Exact dimer ground states of a spin-(½, ½, 3/2, 3/2) chain with two dimers per cell

Each cell n ∈ ℤ has spins aₙ, bₙ, cₙ and dₙ of lengths ½, ½, 3/2 and 3/2 (ħ = 1), in that order. With Tₙ = aₙ + bₙ and Uₙ = cₙ + dₙ,

H = D + λV, D = Σₙ [0.5 Tₙ² + 0.5 Uₙ²], V = Σₙ [dₙ·Uₙ₊₁ − aₙ₊₁·Uₙ].

Singlets on these dimers have energy 0. Bracket the range −λ₋ ≤ λ ≤ λ₊ in which no state is lower.

Bounds are rounded outwards (lower ones down, upper ones up), but values after ≈ are rounded to the nearest. Percentages come from the printed bounds.

If C is a spin, or a sum of spins, outside a dimer of total spin T, and has length at most ℓ, then −r T²/2 ≤ C·T ≤ ℓ T²/2, with r = 1 for ℓ = ½ and ℓ + 1 otherwise, the triplet being the worst case. H ≥ 0 as long as each dimer's term in D pays for its terms in λV.

For λ > 0, the terms of V, grouped by dimer, obey dₙ₋₁·Uₙ − aₙ₊₁·Uₙ ≥ −(5/2 + 1/2) Uₙ²/2, so λ₊ ≥ 1/3.

Any state with ⟨λV⟩ < 0 wins once |λ| > ⟨D⟩/|⟨V⟩|. Trial states that gained little or nothing are left out. As a product state that repeats every two cells, couple d₁ + a₂ (spin 2) with c₂ to total spin ½, pointing down, so that ⟨d₁·c₂⟩ = −27/8, ⟨a₂·c₂⟩ = −9/8, ⟨dᶻ₁⟩ = −3/4, ⟨aᶻ₂⟩ = −1/4 and ⟨cᶻ₂⟩ = 1/2; likewise d₂ + a₃ with c₃, pointing up; point b₂ up and b₁ down. Per cell this has ⟨D⟩ = 19/4 and ⟨V⟩ = −77/16, so λ₊ ≤ 76/77 ≈ 0.9870. The best state of a finite run, with singlets elsewhere, gives λ₊ ≤ 0.7297 on c₁…d₂ (total spin 1) and 0.6709 on c₁…b₃ (1). Matrix-product states of bond dimension χ give λ₊ ≤ 1.5710/2.3547 ≤ 0.6672 (χ = 4), 0.9087/1.6272 ≤ 0.5585 (χ = 8), 0.7069/1.3748 ≤ 0.5142 (χ = 16) and 0.7152/1.3972 ≤ 0.5119 (χ = 32). Sharing each term among its copies in a cluster, equally or optimally, gives these lower bounds on λ₊:

best cluster tried of each length | equal shares | optimized | short of 0.5119 by | time
c₁…d₂ | 0.368 | 0.402 | 21% | 0.06 s
b₁…d₂ | 0.368 | 0.402 | 21% | 0.1 s
c₁…b₃ | 0.363 | 0.404 | 21% | 0.6 s
b₁…b₃ | 0.363 | 0.404 | 21% | 3 s

So 0.404 ≤ λ₊ ≤ 0.5119. The lower bound comes from the row c₁…b₃, and the upper from the state with χ = 32, by separate certificates that are not printed.

For λ < 0, the terms of −V, grouped by dimer, obey aₙ₊₁·Uₙ − dₙ₋₁·Uₙ ≥ −(1 + 3/2) Uₙ²/2, so λ₋ ≥ 2/5.

As a product state that repeats every cell, couple c₁ + b₂ (spin 2) with a₂ to total spin 3/2, pointing up, so that ⟨c₁·a₂⟩ = −9/8, ⟨a₂·b₂⟩ = −3/8, ⟨cᶻ₁⟩ = 27/20, ⟨bᶻ₂⟩ = 9/20 and ⟨aᶻ₂⟩ = −3/10; point d₁ up. Per cell this has ⟨D⟩ = 123/20 and ⟨V⟩ = 117/20, so λ₋ ≤ 41/39 ≈ 1.0513. Finite runs give λ₋ ≤ 0.9120 on c₁…d₂ (total spin 1) and 0.7465 on c₁…b₃ (1). Matrix-product states give λ₋ ≤ 1.0733/1.5860 ≤ 0.6768 (χ = 8), 0.8370/1.2944 ≤ 0.6467 (χ = 16) and 0.7764/1.2090 ≤ 0.6422 (χ = 32). Clusters give these lower bounds on λ₋:

best cluster tried of each length | equal shares | optimized | short of 0.6422 by | time
c₁…d₂ | 0.464 | 0.568 | 12% | 0.07 s
d₁…b₃ | 0.525 | 0.569 | 11% | 0.08 s
c₁…b₃ | 0.443 | 0.574 | 11% | 0.8 s
b₁…b₃ | 0.443 | 0.574 | 11% | 4 s

So 0.574 ≤ λ₋ ≤ 0.6422. The lower bound comes from the row c₁…b₃, and the upper from the state with χ = 32, by separate certificates that are not printed.